Ranking 5 shapes of H₅⁴⁺

Shape I: Sites 1–5 are fixed at (0,0,2), (1,1,1), (2,2,0), (3,3,1) and (4,4,2), in units of 1.4/√3.
Shape II: Sites 1–5 are fixed in the xy plane at (0,1), (1,0), (1,1), (1,2) and (2,1), in units of 1.4.
Shape III: Sites 1–5 are fixed at (0,0,2), (0,1,1), (1,1,0), (1,1,2) and (2,2,2), in units of 1.4/√2.
Shape IV: Sites 1–5 are fixed at (0,0,0), (0,2,0), (1,0,1), (1,1,0) and (2,1,1), in units of 1.4/√2.
Shape V: Sites 1–5 are fixed at (0,1,1), (1,0,1), (2,1,1), (2,2,0) and (3,2,1), in units of 1.4/√2.
Each site holds a proton. An electron in ℝ³ has H = −½Δ − Σ Zᵢ/rᵢ in atomic units, Zᵢ being the 5 charges and rᵢ its distances to them. How do I, II, III, IV and V rank by the ground energy E, and by E + U with the nuclear repulsion U?

Bounds are rounded outwards (lower ones down, upper ones up). Differences and the percentage come from the printed bounds.

First, each one's point group, its repulsion, and the upper bound from an atomic orbital exp(−Zᵢrᵢ) on the best site:
I (C₂v): U = 4/1.4 + 1/√(15.68/3) + 2/2.8 + 2/√(37.24/3) + 1/√(62.72/3) is in [4.795198, 4.795199]. Site 2 feels the potential 2/1.4 + 1/2.29 + 1/3.52 ≈ 2.15, and gives E ≤ −2.42.
II (D₄h): U = 4/1.4 + 4/√3.92 + 2/2.8 is in [5.591733, 5.591734]. Site 3 feels the potential 4/1.4 ≈ 2.86, and gives E ≤ −2.94.
III (C₁): U = 5/1.4 + 1/√3.92 + 3/√5.88 + 1/2.8 is in [5.670826, 5.670827]. Site 4 feels the potential 3/1.4 + 1/1.98 ≈ 2.65, and gives E ≤ −2.80.
IV (C₁): U = 6/1.4 + 1/√3.92 + 3/√5.88 is in [6.027969, 6.027970]. Site 4 feels the potential 4/1.4 ≈ 2.86, and gives E ≤ −2.94.
V (C₁): U = 5/1.4 + 1/√3.92 + 2/√5.88 + 1/2.8 + 1/√9.8 is in [5.577872, 5.577873]. Site 3 feels the potential 3/1.4 + 1/1.98 ≈ 2.65, and gives E ≤ −2.80.

By Lieb's monotonicity theorem, E can't fall if none of the 10 distances shrinks.
E(III) ≤ E(I): sending III's sites 1–5 to I's 3, 2, 1, 4, 5 stretches R₁₃ from 2.42 to 2.8, R₂₄ from 1.4 to 2.29, R₂₅ from 2.42 to 3.52, R₃₄ from 1.98 to 3.52 and R₃₅ from 2.42 to 4.57.
E(IV) ≤ E(III): sending IV's sites 1–5 to III's 1, 5, 2, 4, 3 stretches R₁₂ from 1.98 to 2.8 and R₄₅ from 1.4 to 1.98.

Write E = −k²/2. Relative to −½Δ + k²/2, each k/rᵢ has the eigenvalue 1/n on the nth shell of Sturmians (hydrogen orbitals with exponent k) about its site. Raising these to 1/(N+1) past shell N can only strengthen the attraction, and dropping them only weaken it, so finite matrices enclose E (Birman–Schwinger). The table has these enclosures, and how many of the 10 pairs they order.
N | I | II | III | IV | V | by E | by E+U | time
2 | [−3.28, −1.93] | [−3.47, −2.37] | [−3.51, −2.41] | [−3.61, −2.58] | [−3.46, −2.32] | 0 | 0 | 80 ms
4 | [−2.84, −2.58] | [−3.245, −3.170] | [−3.259, −3.165] | [−3.408, −3.336] | [−3.18, −3.05] | 7 | 7 | 0.1 s
6 | [−2.793, −2.741] | [−3.230, −3.211] | [−3.243, −3.220] | [−3.394, −3.375] | [−3.155, −3.129] | 9 | 9 | 0.3 s
9 | [−2.783, −2.769] | [−3.2250, −3.2177] | [−3.2373, −3.2299] | [−3.3891, −3.3823] | [−3.1490, −3.1411] | 10 | 9 | 3.6 s

N = 9 leaves open III/V in E + U. The ground state is invariant under its point group, and the same shells give a floor ρ under the second invariant level. So an invariant Gaussian trial function with variance σ² has Temple's E ≥ ⟨H⟩ − σ²/(ρ − ⟨H⟩).
III: 565 functions (17 s) give E ≤ ⟨H⟩ ≤ −3.2345046 and σ² ≤ 5.51×10⁻⁵; with ρ = −2.37, E(III) ≥ −3.2345046 − 5.51×10⁻⁵/0.8645046 ≥ −3.234569.
V: 565 functions (19 s) give E ≤ ⟨H⟩ ≤ −3.1459868 and σ² ≤ 5.22×10⁻⁵; with ρ = −2.51, E(V) ≥ −3.1459868 − 5.22×10⁻⁵/0.6359868 ≥ −3.146069.

With the best bounds above, the differences in E are III − IV in [0.1477, 0.1546], II − III in [0.0095, 0.0169], V − II in [0.0716, 0.0791] and I − V in [0.362, 0.378]. So IV < III < II < V < I. The widest enclosure is 2.3% of the least difference between IV and I, 0.5993. The single orbitals wrongly put II below III. The differences in E + U are II − I in [0.340, 0.362], V − II in [0.0577, 0.0652], III − V in [0.00437, 0.00452] and IV − III in [0.2025, 0.2095]. So I < II < V < III < IV. II beats V although its nuclei repel more.